Ground-state bootstrap of a Hénon–Heiles potential with quartic confinement

On the whole of ℝ², with ħ = 1, H = ½(p_x² + p_y²) + V and
  V = 0.5(x² + y²) + 0.25(x²y − y³/3) + 0.5(x⁴ + y⁴).
Bound the ground energy E₀ on both sides.

Bounds, including derived ones, are rounded outwards (lower ones down, upper ones up). Widths and growth factors come from the printed numbers, and keep two significant digits.

Expanded, V = 0.5x⁴ + 0.5y⁴ + 0.25x²y − (1/12)y³ + 0.5x² + 0.5y². The ground state is invariant under x → −x. The partial derivatives of V are
  V_x = 2x³ + 0.5xy + x
  V_y = 2y³ + 0.25x² − 0.25y² + y
Stationarity, ⟨[H, O]⟩ = 0, gives
  O = xp_x: ⟨p_x²⟩ = 2⟨x⁴⟩ + 0.5⟨x²y⟩ + ⟨x²⟩
  O = yp_y: ⟨p_y²⟩ = 2⟨y⁴⟩ + 0.25⟨x²y⟩ − 0.25⟨y³⟩ + ⟨y²⟩
  O = p_y: 2⟨y³⟩ + 0.25⟨x²⟩ − 0.25⟨y²⟩ + ⟨y⟩ = 0
So E₀ = ⟨ε⟩, with ε = 1.5x⁴ + 1.5y⁴ + 0.625x²y − (5/24)y³ + x² + y².

Every state has ⟨O†O⟩ ≥ 0, and the ground state also has ⟨O†[H, O]⟩ ≥ 0, as O cannot lower its energy. For O = ∂_x + W, with a polynomial W, these are ⟨P⟩ ≥ 0 and ⟨N⟩ ≥ 0, where
  P = xV_x + W² − W_x, N = ½V_xx − 2WV_x + 0.5|∇W|², and likewise in the other variables.

From below:
  O = ∂_x + 1.3x: P₁ = 2x⁴ + 0.5x²y + 2.69x² − 1.3
  O = ∂_y + 1.3y + 0.2x² − 0.1y²: P₂ = 0.04x⁴ − 0.04x²y² + 2.01y⁴ + 0.77x²y − 0.51y³ + 2.69y² + 0.2y − 1.3
  ε − 0.5P₁ − 0.5P₂ = 0.48x⁴ + 0.02x²y² + 0.495y⁴ − 0.01x²y + (7/150)y³ − 0.345x² − 0.345y² − 0.1y + 1.3
This equals 1.12 + vᵀGv, where the positive pivots of G's Gaussian elimination show that it is a sum of squares:
  v = (y², x², y, 1), G = [0.495, 0.01, 7/300, −0.2; 0.01, 0.48, −0.005, −0.1725; 7/300, −0.005, 0.055, −0.05; −0.2, −0.1725, −0.05, 0.18], pivots ≈ 0.50, 0.48, 0.054, 0.0065
Hence E₀ ≥ 1.12.

From above:
  O = ∂_x + 2x: N₃ = −8x⁴ − 2x²y − x² + 0.25y + 2.5
  O = ∂_y + 2y: N₄ = −8y⁴ − x²y + y³ − y² − 0.25y + 2.5
  −ε − 0.3N₃ − 0.3N₄ = 0.9x⁴ + 0.9y⁴ + 0.275x²y − (11/120)y³ − 0.7x² − 0.7y² − 1.5
This equals −1.84 + vᵀGv:
  v = (y², x², y, 1), G = [0.9, 0, −11/240, −0.4; 0, 0.9, 0.1375, −0.35; −11/240, 0.1375, 0.1, 0; −0.4, −0.35, 0, 0.34], pivots ≈ 0.90, 0.90, 0.077, 0.012
Hence E₀ ≤ 1.84.

Give weight 1 to x and y and weight 2 to each momentum. Both conditions, for all O up to a total weight, and stationarity, for products of two such O, form a semidefinite program in the moments. Its least and greatest ⟨H⟩ bound E₀, and its duals are checked exactly. The width between the bounds is relative to the zero-point energy, E₀ − min V ≈ 1.39.

constraints | free moments | lower | upper | width | seconds
⟨V⟩ with position moments only | 8 | −0.0001 | none | — | 0.02
weight 2, without ⟨O†[H, O]⟩ ≥ 0 | 7 | 1.18 | none | — | 0.02
weight 2 (8 operators) | 10 | 1.18 | 1.76 | 0.42 | 0.03
weight 3 (16 operators) | 20 | 1.3902 | 1.409 | 0.014 | 0.07
weight 4 (30 operators) | 30 | 1.3915856 | 1.39179 | 1.5×10⁻⁴ | 0.2
weight 5 (50 operators) | 48 | 1.39159023 | 1.39159038 | 1.1×10⁻⁷ | 0.5

Trial states give E₀ ≤ 1.39220 (Hartree product) and E₀ ≤ 1.39159024 (44 oscillator states a variable). The bootstrap's upper bound passes the first at weight 4.

With constraints left out at weight 4, each bound's distance from the opposite end of the best interval, [1.39159023, 1.39159024], grows by the factor in brackets:

restriction | lower | upper
momenta appear in no product | 1.3872 (×950) | 1.75 (×1800)
no product of two momenta | 1.391553 (×8.0) | 1.39180 (×1.1)
⟨O†O⟩ only without momenta | 1.23 (×35000) | 1.428 (×180)
⟨O†[H, O]⟩ ≥ 0 only to weight 3, stationarity kept | 1.3902 (×300) | 1.409 (×87)
no O of weight 4 acts on x | 1.39097 (×130) | 1.4003 (×44)

The same constraints bound other means. The further columns are uncertified.

mean of | certified at weight 4 | a loose optimum at weight 2, without ⟨O†[H, O]⟩ ≥ 0 | Hartree product state
y | [−0.00276, −0.00259] | 0 within 10⁻⁴ | −0.0027
x² | [0.30601, 0.30631] | 0.3774 | 0.31
y² | [0.30586, 0.30617] | 0.38 | 0.31
x²y² | [0.09364, 0.09398] | 0.14 | 0.094
x⁴ | [0.26113, 0.26140] | 0.1425 | 0.26
p_x² | [0.82574, 0.82598] | 0.66 | 0.83

The loose optimum has ⟨x⁴⟩/⟨x²⟩² = 1.00, as if |x| took a single value, while the true ratio is in [2.783, 2.792]. The covariance of x² and y² is in [−0.00015, 0.00039], which leaves its sign open. The variance of y is at least 0.305, so the dipole sum rule makes its polarizability at least 4 × 0.305² ≥ 0.372.